Closed-walk bounds for the Γ-matrix Kitaev model on a four-coordinated tetragonal net, K = (1, 1)

Spins 3/2, each with five anticommuting Hermitian matrices Γ that square to 1, sit on an infinite four-coordinated tetragonal net. Its 3D cell has four sites (A1 to A4), and A2(0,1,0) is A2 shifted by (0,1,0) cells. Each cell's eight bonds form two symmetry classes:
class 1, K₁ = 1: A1–A2(0,1,0), A1–A3(0,0,1), A2–A4(−1,0,1), A3–A4(1,1,0) (making chains)
class 2, K₂ = 1: A1–A2, A1–A3, A2–A4, A3–A4 (making squares)
A site uses a different Γ for each of its bonds in H = Σ K ΓᵢΓⱼ. Bound the ground-state energy per site, e, without assuming a flux sector.

Bounds are rounded outwards (lower ones down, upper ones up), and any percentage after “over” down. Gaps come from the printed bounds.

Kitaev's mapping turns H into free Majorana fermions with conserved bond signs uᵢⱼ = −uⱼᵢ = ±1. For the best signs, e = −⟨|ε|⟩/2, averaged over the eigenvalues ε of Mᵢⱼ = iKuᵢⱼ. Row sums show |ε| ≤ 4. The moments μₙ = ⟨εⁿ⟩ count closed walks, and odd loops cancel against their reverses. Let w₁, w₂, w₃, w₄, w₅ be the mean product of iu around these loops, from −1 (π flux) to 1:
w₁: A1–A2–A4–A3, one square a cell
w₂: A1–A2–A4–A2(1,0,−1)–A1(1,0,−1)–A2(1,1,−1)–A4(0,1,0)–A2(0,1,0), four octagons a cell
w₃: A1–A3–A4(1,1,0)–A2(1,1,0)–A1(1,0,0)–A2(1,0,0)–A4(0,0,1)–A3(0,0,1), four octagons a cell
w₄: A1–A3–A4–A2(1,0,−1)–A1(1,0,−1)–A2(1,1,−1)–A4(0,1,0)–A2(0,1,0), four octagons a cell
w₅: A1–A2–A4(−1,0,1)–A3(−1,0,1)–A4(0,1,1)–A3(0,1,1)–A1(0,1,0)–A2(0,1,0), two octagons a cell
With ΣK² = 4 at A1,
  μ₂ = 4
  μ₄ = 28 + 2w₁
  μ₆ = 232 + 36w₁
  μ₈ = 2094 + 504w₁ + 16w₂ + 16w₃ + 16w₄ + 8w₅

Cauchy–Schwarz gives e ≥ −√μ₂/2 ≥ −1.0000. An even polynomial that touches t = |ε| from above at 1 and 3 uses more:
  171 + 235t² − 23t⁴ + t⁶ − 384t = (t − 1)²(t − 3)²(19 + 8t + t²) ≥ 0.
Averaging gives 384⟨|ε|⟩ ≤ 699 − 10w₁, which is at most 709, at w₁ = −1. So e ≥ −709/768 > −0.9232.

For a trial sector, take u = 1 along each bond as listed, but −1 on A2–A4, A1(0,0,1)–A2(0,1,1), A2(0,0,1)–A4(−1,0,2) and A3(0,0,1)–A4(0,0,1), repeated by (1,1,−1), (1,0,0) and (0,1,1). Then w₁ = −1, w₂ = −1, w₃ = −1, w₄ = 1 and w₅ = −1, and this sector has μ₄ = 26 and μ₆ = 196. Hölder's inequality gives e ≤ −√(μ₂³/μ₄)/2 ≤ −0.7844, and polynomials under |ε| of degree 8, 12 and 32 give −0.8643, −0.8950 and −0.9071. An uncertified band sum is −0.9074.

Any even polynomial above |ε| on [0, 4] bounds e from below once every loop is given its worst flux. A linear program picks one of each degree, and Sturm's theorem checks it. An entry keeps the bound of an earlier polynomial, of the same or a lower degree, where that is higher. The last two columns describe the uncertified optimum, and like the gap they use the loop relations.
degree | loop types | e ≥ | with loop relations | relative gap to −0.9071 | touches at t | w₁, w₂, w₃, w₄
2 | 0 | −1.0000 | −1.0000 | 10% | 2.0 | –
4 | 1 | −0.9619 | −0.9619 | 6.0% | 1.8, 4.0 | −1
6 | 1 | −0.9174 | −0.9174 | 1.1% | 1.2, 2.8 | −1
8 | 5 | −0.9166 | −0.9143 | 0.79% | 1.1, 2.7, 4.0 | −1, −1, −1, 1
10 | 19 | −0.9163 | −0.9096 | 0.28% | 1.0, 2.3, 3.0 | −1, −1, −1, 1
12 | 70 | −0.9163 | −0.9091 | 0.22% | 1.0, 2.2, 2.9, 4.0 | −1, −1, −1, 1
14 | 345 | −0.9163 | −0.9082 | 0.12% | 0.9, 1.8, 2.6, 3.1 | −0.99, −0.99, −0.99, 1
Loops of types 1 and 2 merge into one of type 4, whose sign is their product. That relation requires −w₁ − w₂ − w₄ ≤ 1. Without the relations, the optimum at degree 8 has w₁ = −1, w₂ = −1 and w₄ = −1, which makes the left side 3.

The best lower bound is the table's entry for degree 14 with loop relations, from a separate polynomial that isn't printed. So −0.9082 ≤ e ≤ −0.9071. At degree 14 with the loop relations, w₁ ≥ −0.9 would force e ≥ −0.9070, so over 95% of those squares have π flux; and w₂ ≥ −0.63 would force e ≥ −0.9070, so over 81% of those octagons have π flux; and w₃ ≥ −0.72 would force e ≥ −0.9070, so over 86% of those octagons have π flux. Only w₁, w₂ and w₃ were tested in this way.